Counting the bound states of the well 1/(1 + r³)

In the continuum in three dimensions, H = −∇² + V(r) (ħ = 1, mass ½), with V(r) = −60/(1 + r³). For E = 0, −10 and −30, limit the number N(ℓ) of levels below E with angular momentum ℓ, and the total Σ(2ℓ + 1)N(ℓ).

Limits and their constants are rounded outwards to the digits shown (lower ones down, upper ones up), before being turned into whole counts. The tables' limits and the percentages come from the printed numbers.

In t = ln r, N(ℓ) counts the levels of −d²/dt² − q below −λ², where λ = ℓ + ½ and q = r²(E − V). At E = 0, q = 60r²/(1 + r³), which peaks at r ≈ 1.3. As q ≤ 31.75 ≤ 6.5², only ℓ ≤ 5 can count (Hardy). Each nodal interval needs its own share of ∫q₊^p dt, where q₊ = max(q, 0) (Bargmann for p = 1, otherwise Glaser–Martin–Grosse–Thirring):
∫q₊ dt ≈ 72.552, times 1/2, gives N ≤ 36.28/λ
∫q₊² dt ≈ 1451.0, times 3/16, gives N ≤ 272.1/λ³
∫q₊⁴ dt ≈ 967360, times 945/8192, gives N ≤ 111600/λ⁷
∫√q₊ dt ≈ 21.723, times 2/π, gives N ≤ 13.83, as V is monotonic (Calogero–Cohn)
Solvable wells in t, with y ∝ r^b, give both limits. Pöschl and Teller's c + Ay/(1 + y)² has ⌈(√(A + b²/4) − 2√(λ² − c))/b − ½⌉ levels. A negative count means none. Interval arithmetic proves:
(a) Aimed at ℓ = 4, y = (r/1.3)^(3/2) allows q ≥ −18.73 + 200y/(1 + y)², so N ≥ ⌈8.941 − 4√(λ² + 18.73)/3⌉.
(b) Aimed at ℓ = 0, y = (r/1.4)² allows q ≥ −0.01 + 120y/(1 + y)², so N ≥ ⌈5.000 − √(λ² + 0.01)⌉.
(c) Aimed at ℓ = 4, y = (r/1.3)^(5/2) allows q ≤ 11.13 + 84y/(1 + y)², so N ≤ ⌈3.200 − 4√(λ² − 11.13)/5⌉ for λ² > 11.13.
(d) Aimed at ℓ = 0, y = (r/1.9)^(3/2) allows q ≤ 0.21 + 152y/(1 + y)², so N ≤ ⌈7.735 − 4√(λ² − 0.21)/3⌉.
The table has the three integral limits that depend on λ, which are to be rounded down, and the lettered ones, which are to be rounded up. Then come the range that all the limits prove, Calogero and Cohn's included, and the true N from a validated node count.
ℓ | p=1 | p=2 | p=4 | (a) | (b) | (c) | (d) | proved | N
0 | 72.6 | 2180 | 14300000 | 3.13 | 4.49 | none | 7.47 | 5–8 | 6
1 | 24.2 | 80.7 | 6540 | 2.83 | 3.49 | none | 5.84 | 4–6 | 5
2 | 14.6 | 17.5 | 183 | 2.27 | 2.49 | none | 4.46 | 3–5 | 4
3 | 10.4 | 6.35 | 17.4 | 1.51 | 1.49 | 2.36 | 3.11 | 2–3 | 2
4 | 8.07 | 2.99 | 2.99 | 0.61 | 0.49 | 0.79 | 1.77 | 1 | 1
5 | 6.60 | 1.64 | 0.74 | −0.40 | −0.51 | −0.29 | 0.43 | 0 | 0
The total, 64, is bracketed by 5 + 12 + 15 + 14 + 9 = 55 and 8 + 18 + 25 + 21 + 9 = 81. For ℓ ≤ 5, Bargmann alone allows 422, and all the integrals 177. Numerically, as λ rises from ½, N drops at λ ≈ 0.987, 1.724, 2.505, 3.335, 4.221 and 5.167. These have Σλ ≈ 17.939 and Σλ³ ≈ 272.05, which are 49% and 99.98% of their Lieb–Thirring limits, 36.28 and 272.1.

At E = −10, q = 60r²/(1 + r³) − 10r², which peaks at r ≈ 0.95 and vanishes at 1.71. As q ≤ 20.13 ≤ 4.5², only ℓ ≤ 3 can count. The integrals are about 24.422, 340.71, 97169 and 8.1496, so N ≤ 12.22/λ, 63.89/λ³, 11210/λ⁷ and 5.19.
Morse's c + A(2y − y²) has ⌈(√A − √(λ² − c))/|b| − ½⌉ levels.
(a) Aimed at ℓ = 2, y = r/0.95 allows q ≥ −17.91 + 37(2y − y²), so N ≥ ⌈5.582 − √(λ² + 17.91)⌉.
(b) Aimed at ℓ = 0, y = r^(3/2) allows q ≥ −1.99 + 21(2y − y²), so N ≥ ⌈2.555 − 2√(λ² + 1.99)/3⌉.
(c) Aimed at ℓ = 2, y = (r/0.9)³ allows q ≤ 1.84 + 76y/(1 + y)², so N ≤ ⌈2.449 − 2√(λ² − 1.84)/3⌉ for λ² > 1.84.
(d) Aimed at ℓ = 0, y = (r/0.86)^(5/2) allows q ≤ 0.12 + 84y/(1 + y)², so N ≤ ⌈3.200 − 4√(λ² − 0.12)/5⌉.
ℓ | p=1 | p=2 | p=4 | (a) | (b) | (c) | (d) | proved | N
0 | 24.5 | 512 | 1440000 | 1.32 | 1.55 | none | 2.92 | 2–3 | 2
1 | 8.15 | 18.94 | 657 | 1.09 | 1.18 | 2.03 | 2.04 | 2–3 | 2
2 | 4.89 | 4.09 | 18.4 | 0.66 | 0.64 | 1.05 | 1.22 | 1–2 | 1
3 | 3.50 | 1.50 | 1.75 | 0.09 | 0.03 | 0.30 | 0.42 | 1 | 1
The total, 20, is bracketed by 2 + 6 + 5 + 7 = 20 and 3 + 9 + 10 + 7 = 29.

At E = −30, q = 60r²/(1 + r³) − 30r², which peaks at r ≈ 0.67 and vanishes at 1.00. As q ≤ 7.24 ≤ 3.5², only ℓ ≤ 2 can count. The integrals are about 7.4130, 36.114, 1307.8 and 4.2894, so N ≤ 3.707/λ, 6.772/λ³, 150.9/λ⁷ and 2.74.
(a) Aimed at ℓ = 0, y = (r/0.67)² allows q ≥ −0.05 + 7.2(2y − y²), so N ≥ ⌈0.841 − √(λ² + 0.05)/2⌉.
(b) Aimed at ℓ = 2, y = r/0.67 allows q ≤ 0.04 + 7.2(2y − y²), so N ≤ ⌈2.184 − √(λ² − 0.04)⌉.
(c) Aimed at ℓ = 0, y = (r/0.56)³ allows q ≤ 0.15 + 32.4y/(1 + y)², so N ≤ ⌈1.463 − 2√(λ² − 0.15)/3⌉.
ℓ | p=1 | p=2 | p=4 | (a) | (b) | (c) | proved | N
0 | 7.42 | 54.2 | 19400 | 0.56 | 1.73 | 1.26 | 1–2 | 1
1 | 2.48 | 2.01 | 8.84 | 0.08 | 0.70 | 0.50 | 1 | 1
2 | 1.49 | 0.44 | 0.25 | −0.42 | −0.30 | −0.18 | 0 | 0
The total, 4, is bracketed by 1 + 3 = 4 and 2 + 3 = 5.